The order of the low levels of two electrons on charges 1/2, 1 and 1/2 (isosceles triangle with apex angle 120°, R = 2 bohr)

Two electrons move in the continuum around fixed point charges: X(1) and X(3) are each a distance R from X(2), at an angle of 120°, where R = 2. In atomic units Ĥ = h₁ + h₂ + 1/r₁₂, with h = −∇²/2 − (1/2)/r_X(1) − 1/r_X(2) − (1/2)/r_X(3). Energies omit the Coulomb energy among the centres, 2·(1/2)/2 + (1/4)/3.464 ≈ 0.572. The point group is C2v, with X(1) at (0, 1.73, −0.50), X(2) at (0, 0, 0.50) and X(3) at (0, −1.73, −0.50). Levels are numbered 1¹A₁, 2¹A₁, … in each sector. How much of their order can be proved?

Bounds are rounded outwards (lower ones down, upper ones up). Gaps come from the printed numbers.

The states of h below −0.097 are counted by the eigenvalues above 1 of its Birman–Schwinger kernel. Expanding that in 1518 Sturmians, with a bound on the rest, shows that eigenvalue number 31 is at most 0.934, so there are only 30: 13×a₁ + 7×b₂ + 7×b₁ + 3×a₂. Gaussian orbitals |i⟩ approximate those, and 5×a₁ + 3×b₂ + a₂ + 2×b₁ more allow for correlation. Bounds on their residuals prove h ≥ Σ eᵢ|i⟩⟨i| − 0.097(1 − P), where P projects on all 41. These are the main ones used below, with their radius about the centre of charge, their mean inverse distance from each kind of centre (which shows where they sit) and their e:

orbital | √⟨r²⟩ | ⟨1/r_X(1)⟩ | ⟨1/r_X(2)⟩ | e
1a₁ | 1.59 | 0.52 | 1.03 | −0.9983
1b₂ | 2.83 | 0.53 | 0.44 | −0.5300
2a₁ | 3.13 | 0.40 | 0.47 | −0.4514
1b₁ | 3.41 | 0.32 | 0.38 | −0.4043
3a₁ | 4.4 | 0.27 | 0.37 | −0.3532

Without repulsion a configuration has its bare energy, the sum of its e. A state with an electron outside P is only known to lie above −0.9983 − 0.097 = −1.0953, a ceiling on every bound from these orbitals. Bazley's projection restores part of the repulsion: by Cauchy–Schwarz, 1/r₁₂ is at least the operator that is (Q r₁₂ Q)⁻¹ on a set Q of configurations and 0 elsewhere, so that replacement lowers every level. Here Q holds all 1681 products, and the true Ĥ in the same space gives upper bounds (20 s). Each gap is relative to the level's distance below the one-electron ion at −0.998.

level | leading configuration (uncertified) | its bare energy | lower | upper | gap
1¹A₁ | (1a₁)² 86% | −0.9983 − 0.9983 = −1.9966 | −1.459 | −1.439 | 4.5%
1³B₂ | 1a₁ 1b₂ 91% | −0.9983 − 0.5300 = −1.5283 | −1.211 | −1.206 | 2.4%
1³A₁ | 1a₁ 2a₁ 76% | −0.9983 − 0.4514 = −1.4497 | −1.158 | −1.155 | 1.9%
1¹B₂ | 1a₁ 1b₂ 67% | −0.9983 − 0.5300 = −1.5283 | −1.153 | −1.145 | 5.4%
1³B₁ | 1a₁ 1b₁ 76% | −0.9983 − 0.4043 = −1.4026 | −1.127 | −1.124 | 2.4%
2¹A₁ | 1a₁ 2a₁ 47% | −0.9983 − 0.4514 = −1.4497 | −1.121 | −1.115 | 5.1%
2³A₁ | 1a₁ 3a₁ 70% | −0.9983 − 0.3532 = −1.3515 | −1.120 | −1.117 | 2.5%
1¹B₁ | 1a₁ 1b₁ 56% | −0.9983 − 0.4043 = −1.4026 | −1.110 | −1.107 | 2.8%
3¹A₁ | 1a₁ 3a₁ 49% | −0.9983 − 0.3532 = −1.3515 | −1.104 | −1.100 | 3.9%

The same calculation puts every other level at −1.096 or above, so exactly 5·1 + 4·3 = 17 states lie lower, counting each level's spin and spatial degeneracy. The proved order is 1¹A₁ < 1³B₂ < 1³A₁ < 1¹B₂ < 1³B₁ < {2¹A₁, 2³A₁} < 1¹B₁ < 3¹A₁, with overlapping enclosures in braces. Repulsion puts 1³A₁ below 1¹B₂, although 1a₁ 2a₁ starts 0.0786 above 1a₁ 1b₂.

Separate Temple–Lehmann bounds with correlated Gaussians narrow 1¹A₁ to [−1.44242874, −1.44242668], 1³B₂ to [−1.2072948, −1.2072811] and 1³A₁ to [−1.156100, −1.155950].

Where one configuration makes up at least half of both a triplet and a singlet of the same symmetry, the best of these enclosures test Hund's rule. The means are those of the pure configuration in each spin:

configuration | levels | ⟨r₁₂⟩ | ⟨1/r₁₂⟩ | singlet − triplet | lower level
1a₁ 1b₂ | 1³B₂, 1¹B₂ | 3.31, 2.69 | 0.352, 0.487 | [0.0542811, 0.0622948] | triplet
1a₁ 1b₁ | 1³B₁, 1¹B₁ | 3.65, 3.28 | 0.323, 0.399 | [0.014, 0.020] | triplet